18 free fermions in a polyomino of 13 squares

· A · · ·
· B C D ·
E F G H I
J K L · ·
· M · · ·

A to M are unit squares. Spinless fermions fill the lowest 18 levels λₙ of the continuum −∇² in their union, which has hard walls. Bound each level and the total energy. Do these levels obey Pólya's conjecture?

Bounds are rounded outwards (lower ones down, upper ones up), and the levels' ratios to Pólya's bound are rounded down. Gaps and percentages come from the printed bounds.

With area 13, the Li–Yau bound on the sum is 2π×18²/13 ≥ 156.5. Cutting the region into rectangles, and freeing each side that isn't entirely wall, lowers every level. A rectangle's levels are π² times the sum of (half-waves/length)² along x and y:

piece | size | hard on | levels/π²
A | 1×1 | left, right, top | 1 + (1/2)² = 5/4; too high: 1 + (3/2)² = 13/4
B | 1×1 | left | (1/2)² + 0 = 1/4; (1/2)² + 1 = 5/4; too high: (3/2)² + 0 = 9/4
CGL | 1×3 | bottom, top | 0 + (1/3)² = 1/9; 0 + (2/3)² = 4/9; 0 + 1 = 1; 1 + (1/3)² = 10/9; 1 + (2/3)² = 13/9; too high: 0 + (4/3)² = 16/9
DH | 1×2 | bottom, top | 0 + (1/2)² = 1/4; 0 + 1 = 1; 1 + (1/2)² = 5/4; too high: 1 + 1 = 2
EFJK | 2×2 | left | (1/4)² + 0 = 1/16; (1/4)² + (1/2)² = 5/16; (3/4)² + 0 = 9/16; (3/4)² + (1/2)² = 13/16; (1/4)² + 1 = 17/16; too high: (3/4)² + 1 = 25/16
I | 1×1 | right, bottom, top | (1/2)² + 1 = 5/4; too high: (3/2)² + 1 = 13/4
M | 1×1 | left, right, bottom | 1 + (1/2)² = 5/4; too high: 1 + (3/2)² = 13/4

Hard partitions raise every level:

piece | size | levels/π²
A, M | 1×1 | 1 + 1 = 2; too high: 1 + 2² = 5
BCD | 3×1 | (1/3)² + 1 = 10/9; (2/3)² + 1 = 13/9; 1 + 1 = 2; (4/3)² + 1 = 25/9; too high: (5/3)² + 1 = 34/9
EFGJKL | 3×2 | (1/3)² + (1/2)² = 13/36; (2/3)² + (1/2)² = 25/36; (1/3)² + 1 = 10/9; 1 + (1/2)² = 5/4; (2/3)² + 1 = 13/9; 1 + 1 = 2; (4/3)² + (1/2)² = 73/36; (1/3)² + (3/2)² = 85/36; (2/3)² + (3/2)² = 97/36; (4/3)² + 1 = 25/9; too high: (5/3)² + (1/2)² = 109/36
HI | 2×1 | (1/2)² + 1 = 5/4; 1 + 1 = 2; too high: (3/2)² + 1 = 13/4

Crouzeix–Raviart levels μₙ on triangles of diameter at most h give 1/λₙ ≤ 1/μₙ + (0.1893h)² (Liu). This proves λ₂₂ ≥ 27.7, which lets the Lehmann–Goerisch method turn 21 piecewise polynomial Ritz functions into lower bounds. Level by level, there are four lower bounds and two upper ones:

n | ≥ cut | ≥ enclosing 5×5 box | ≥ Liu | ≥ Lehmann | ≤ Ritz | ≤ partitioned
1 | 0.61 | 0.78 | 2.17 | 2.1999 | 2.2000 | 3.57
2 | 1.09 | 1.97 | 4.07 | 4.1066 | 4.1067 | 6.86
3 | 2.46 | 1.97 | 6.17 | 6.2588 | 6.2590 | 10.97
4 | 2.46 | 3.15 | 6.76 | 6.8312 | 6.8313 | 10.97
5 | 3.08 | 3.94 | 8.88 | 9.0325 | 9.0327 | 12.34
6 | 4.38 | 3.94 | 10.12 | 10.2690 | 10.2691 | 12.34
7 | 5.55 | 5.13 | 11.11 | 11.2694 | 11.2696 | 14.26
8 | 8.01 | 5.13 | 12.04 | 12.2031 | 12.2032 | 14.26
9 | 9.86 | 6.71 | 13.70 | 13.8961 | 13.8963 | 19.74
10 | 9.86 | 6.71 | 13.97 | 14.2219 | 14.2221 | 19.74
11 | 10.48 | 7.10 | 15.09 | 15.3127 | 15.3128 | 19.74
12 | 10.96 | 7.89 | 15.85 | 16.1043 | 16.1045 | 19.74
13 | 12.33 | 7.89 | 18.30 | 18.6503 | 18.6507 | 19.74
14 | 12.33 | 9.86 | 18.88 | 19.2299 | 19.2302 | 20.02
15 | 12.33 | 9.86 | 19.35 | 19.7391 | 19.7393 | 23.31
16 | 12.33 | 10.26 | 20.68 | 21.0764 | 21.0771 | 26.60
17 | 12.33 | 10.26 | 21.97 | 22.4588 | 22.4602 | 27.42
18 | 14.25 | 11.44 | 24.23 | 24.8566 | 24.8608 | 27.42

Below, bracketing sums the cut and partitioned columns, and the finer Liu row and the last row sum theirs. The other rows are separate runs. Rows with a polynomial degree use Lehmann–Goerisch and Ritz, on meshes that are plain or graded towards the re-entrant corners. Liu's totals are compared with the last upper bound.

method | size | total ≥ | total ≤ | gap/upper | time
bracketing | 7 and 5 pieces | 144 | 310 | 54% | –
Liu, h = 0.50 | 292 edges | 196.5 | – | 21% | 60 ms
Liu, h = 0.13 | 4912 edges | 243.3 | – | 1.8% | 0.5 s
degree 2 | 85 functions | no bound, as Ritz value 21 is 32.82 | 274.7 | – | 9 ms
degree 3 | 205 functions | 233 | 250 | 6.8% | 20 ms
degree 3, graded | 817 functions | 243.1 | 248.4 | 2.1% | 60 ms
degree 5, graded | 4081 functions | 247.7166 | 247.7256 | 0.0036% | 0.4 s

Pólya's λₙ ≥ 4πn/13 holds for all 18: in order, the levels are at least 2.27, 2.12, 2.15, 1.76, 1.86, 1.77, 1.66, 1.57, 1.59, 1.47, 1.44, 1.38, 1.48, 1.42, 1.36, 1.36, 1.36, 1.42 times as high. Summed, it would give 165.2, or 67% of the last upper bound.